Comparing three shapes by bounds, starting from 3 electrons in 4 orbitals of HOCH₂···H···BeH with H1 1.32 Å from C and 1.51 Å from Be

The reacting complex HOCH₂···H···BeH, with H1 1.32 Å from C and 1.51 Å from Be, in a straight line. We keep 3 electrons in 4 localized ROHF/cc-pVDZ orbitals of the doublet, and freeze the other 20. Filled in the mean field: 1 = σ(C–H1–Be). Half filled: 2 = sp(C) − sp(Be). Empty: 3 = p(Be), 4 = σ*(C–H1–Be).
H = Σ h_pq E_pq + ½ Σ (pq|rs) (E_pq E_rs − δ_qr E_ps), where E_pq = a†_p↑ a_q↑ + a†_p↓ a_q↓. It is defined by these rounded integrals, in millihartree, with h_pq = h_qp and (pq|rs) = (qp|rs) = (rs|pq). Any others are small, and are set to zero.
h11 = −1543, h22 = −959, h33 = −676, h44 = −652, h12 = −67, h13 = 2, h14 = 155, h24 = −77, h34 = −2
(11|11) = 569, (11|22) = 407, (11|33) = 267, (11|44) = 553, (22|22) = 362, (22|33) = 283, (22|44) = 396, (33|33) = 366, (33|44) = 272, (44|44) = 576
(12|12) = 96, (13|13) = 12, (14|14) = 126, (23|23) = 33, (24|24) = 71, (34|34) = 13
(11|12) = 48, (11|13) = −1, (11|14) = −110, (11|24) = 52, (22|12) = 19, (22|13) = −1, (22|14) = −11, (22|24) = 25, (33|12) = −58, (33|14) = −11, (33|24) = −55, (44|12) = 40, (44|13) = −1, (44|14) = −125, (44|24) = 51
(12|14) = 27, (12|24) = 70, (13|23) = −18, (13|34) = 10, (14|24) = 18, (23|34) = −20

H′ is for the same electrons at another shape. The reacting complex HOCH₂···H···BeH, with H1 1.49 Å from C and 1.40 Å from Be, in a straight line. We keep 3 electrons in 4 localized ROHF/cc-pVDZ orbitals of the doublet, and freeze the other 20. Filled in the mean field: 1 = σ(C–H1–Be). Half filled: 2 = sp(C) − sp(Be). Empty: 3 = p(Be), 4 = σ*(H1–Be).
H′ has the same form, plus the constant −117 for the change in the energy of the nuclei and frozen electrons:
h11 = −1449, h22 = −989, h33 = −683, h44 = −612, h12 = −66, h13 = 2, h14 = −180, h23 = 1, h24 = 18, h34 = 2
(11|11) = 539, (11|22) = 399, (11|33) = 297, (11|44) = 524, (22|22) = 444, (22|33) = 236, (22|44) = 383, (33|33) = 366, (33|44) = 300, (44|44) = 546
(12|12) = 88, (13|13) = 20, (14|14) = 119, (23|23) = 17, (24|24) = 60, (34|34) = 21
(11|12) = −10, (11|13) = −1, (11|14) = 126, (11|23) = −1, (11|24) = −9, (11|34) = −1, (22|12) = 76, (22|13) = −1, (22|14) = 23, (22|23) = −1, (22|24) = −71, (33|12) = −59, (33|14) = −8, (33|23) = 1, (33|24) = 51, (44|12) = −10, (44|13) = −1, (44|14) = 144, (44|24) = −10, (44|34) = −1
(12|14) = −1, (12|23) = −1, (12|24) = −60, (13|14) = −1, (13|23) = −18, (13|34) = −18, (14|24) = −7, (14|34) = −1, (23|24) = 1, (23|34) = 18

H″ is for the same electrons at another shape. The reacting complex HOCH₂···H···BeH, with H1 1.80 Å from C and 1.32 Å from Be, in a straight line. We keep 3 electrons in 4 localized ROHF/cc-pVDZ orbitals of the doublet, and freeze the other 20. Filled in the mean field: 1 = σ(H1–Be). Half filled: 2 = sp(C). Empty: 3 = p(Be), 4 = σ*(H1–Be).
H″ has the same form, plus the constant −253 for the change in the energy of the nuclei and frozen electrons:
h11 = −1363, h22 = −953, h33 = −680, h44 = −570, h12 = −34, h13 = 1, h14 = −174, h24 = −16, h34 = 1
(11|11) = 554, (11|22) = 325, (11|33) = 319, (11|44) = 525, (22|22) = 544, (22|33) = 192, (22|44) = 309, (33|33) = 366, (33|44) = 319, (44|44) = 535
(12|12) = 43, (13|13) = 26, (14|14) = 122, (23|23) = 5, (24|24) = 25, (34|34) = 26
(11|12) = −44, (11|14) = 117, (11|24) = 11, (22|12) = 77, (22|13) = −1, (22|14) = 44, (22|23) = −2, (22|24) = −65, (33|12) = −44, (33|14) = −22, (33|23) = 1, (33|24) = 34, (44|12) = −38, (44|14) = 131, (44|24) = 10
(12|14) = 6, (12|23) = −1, (12|24) = −24, (13|23) = −11, (13|34) = −24, (14|24) = −16, (23|34) = 11

In its lowest doublet level, is the middle shape the lowest of the three, the highest, or neither? Prove the answer. The answer is for these Hamiltonians, not the real molecule. The exact low levels and their states were computed first, by diagonalization. No proof relies on them, but they were used to pose the problem, and help to choose where to start. A ket such as |uud0⟩ is the normalized, spin-adapted configuration with those occupations n1, n2, …, where u and d are single electrons that raise and lower the running spin by ½ (Condon–Shortley phases, creators in orbital order). Numbers are shown rounded, so 0.00 need not be exactly zero, and bounds are rounded outwards. Any number whose inputs aren't all shown comes from unrounded values, and a list of the lowest or largest may stop within a tie.

Setting up
E₁ ≤ E₂ ≤ … are the levels of H on the 20 doublet configurations of 3 electrons.
Measure energies from ⟨2u00|H|2u00⟩ = 2h11 + h22 + (11|11) + 2(11|22) − (12|12) = −2·1543 − 959 + 569 + 2·407 − 96 = −2758. The mean field of |2u00⟩, F_pq = h_pq + Σ_r n_r [(pq|rr) − ½(pr|rq)], has F11 = −615, F22 = −60, F33 = 112.5, F44 = 688.5, F12 = −9.5 and F24 = 12.5, with the rest at most 2 in size.
The lowest diagonal energies:
  |2u00⟩ at 0
  ⟨20u0|H|20u0⟩ = F33 − F22 + ½(22|22) − (22|33) + ½(23|23) = 112.5 + 60 + ½·362 − 283 + ½·33 = 87
  |u200⟩ at 377
E′₁ ≤ E′₂ ≤ … are the levels of H′ on the 20 doublet configurations of 3 electrons. In the working for a level of H′, every H and integral refers to H′. The mean field of |2u00⟩ in H′ has F11 = −555, F22 = −57, F33 = 118.5, F44 = 670, F12 = −38 and F24 = −34.5, with the rest at most 1.5 in size.
The lowest diagonal energies:
  |2u00⟩ at 3
  ⟨20u0|H′|20u0⟩ = 3 + F33 − F22 + ½(22|22) − (22|33) + ½(23|23) = 3 + 118.5 + 57 + ½·444 − 236 + ½·17 = 173
  |u200⟩ at 368, |uud0⟩ at 382.5, |udu0⟩ at 521.5
E″₁ ≤ E″₂ ≤ … are the levels of H″ on the 20 doublet configurations of 3 electrons. In the working for a level of H″, every H and integral refers to H″. The mean field of |2u00⟩ in H″ has F11 = −505.5, F22 = −74, F33 = 121.5, F44 = 654.5, F12 = −39.5 and F24 = −32.5, with the rest at most 1 in size.
The lowest diagonal energies:
  |2u00⟩ at −13
  ⟨20u0|H″|20u0⟩ = −13 + F33 − F22 + ½(22|22) − (22|33) + ½(23|23) = −13 + 121.5 + 74 + ½·544 − 192 + ½·5 = 265 (sp(C) → p(Be))
  |uud0⟩ at 317.5

Second-order estimates
A configuration with coupling r that lies Δ higher should lower a state by the gain √(Δ²/4 + r²) − Δ/2 ≈ r²/Δ. Summed gains steer the work but prove nothing:
  E₁ from |2u00⟩: 0 − 8.8 for |0u02⟩ (r = 126, Δ = 1792) − 5.8 for |ud0u⟩ (r = 75, Δ = 957.5) − 3.1 for the rest = −18
  E′₁ from |2u00⟩: 3 − 8.4 for |0u02⟩ (r = 119, Δ = 1677) − 4.4 for |ud0u⟩ (r = −63, Δ = 892.5) − 2.4 for the rest = −12
  E″₁ from |2u00⟩: −13 − 9.5 for |0u02⟩ (r = 122, Δ = 1553) − 0.80 for |ud0u⟩ (r = −24.7, Δ = 760.5) − 1.4 for the rest = −25

So try to prove E′₁ − E₁ > 0, which takes a lower bound on E′₁ and an upper bound on E₁.

A trial state for E₁
Let ψ be the normalized lowest state in a trial space of selected configurations, with the mean μ (an upper bound), the residual r = (H − μ)ψ and the variance σ² = |r|². Select |2u00⟩. Then μ = 0.0 and σ² = 24700. Each addition cancels its share of σ², but brings new residuals.
Candidates to add:
  |uu0d⟩: r = −42, Δ = 962.5, gain 1.8, share 7%
  |ud0u⟩ (σ → σ*): r = 75, Δ = 957.5, gain 5.8, share 23%
  |020u⟩: r = −27, Δ = 1271, gain 0.57, share 3%
  |0u02⟩ (σ² → σ*²): r = 126, Δ = 1792, gain 8.8, share 64%
This step's goal is to bring the upper bound on E₁ below −15.9. Steps of fewer configurations were tried first, but the best of each size falls short of that. Add |uu0d⟩, |ud0u⟩ and |0u02⟩, the best three of these for μ. Then μ = −17.8 and σ² = 1130.

A lower bound on E′₁
The bootstrap bounds an operator from below by writing it, at fixed electron number and spin, as a constant plus spin-summed squares |O|² = O†O of combinations of aa, a†a† or a†a (the P, Q and G conditions). Its certificates are checked exactly but not printed. The bootstrap of H′ itself gives E′₁ ≥ −15.4. Below, S_pq = ½ a†_p σ a_q is a spin density. In |2u00⟩ the squares add up to 18.4, with 3 from densities, 13 from spin densities, 0.5 from hole pairs and the rest from electron pairs. That includes 13 from 863|S_14 − 0.08S_41 + …|² and 3.2 from 136|E_12 − 0.9E_24 + 0.4(n2 − 1) − 0.2n3 − 0.11E_42 + …|².

Hence E′₁ − E₁ ≥ −15.4 + 17.8 = 2.4, which is above 0.

So try to prove E″₁ − E′₁ < 0, which takes an upper bound on E″₁ and a lower bound on E′₁.

A trial state for E″₁
Select |2u00⟩. Then μ = −13.0 and σ² = 16840.

Now E″₁ − E′₁ ≤ −13 + 15.4 = 2.4. To second order E″₁ ≈ −25 and E′₁ ≈ −12, which are 12 and 3 from their bounds.

Improving the trial state for E″₁
Candidates to add:
  |ud0u⟩: r = −24.7, Δ = 760.5, gain 0.80, share 4%
  |0u20⟩: r = 26, Δ = 950, gain 0.71, share 4%
  |0u02⟩ (σ² → σ*²): r = 122, Δ = 1553, gain 9.5, share 88%
Add |0u02⟩, the best one of these for μ. Then μ = −22.5 and σ² = 2370. Instead, |ud0u⟩ gives μ = −13.8, σ² = 16500; |0u20⟩ gives μ = −13.7, σ² = 16100.

Hence E″₁ − E′₁ ≤ −22.5 + 15.4 = −7.1, which is below 0. The middle shape is the highest of the three.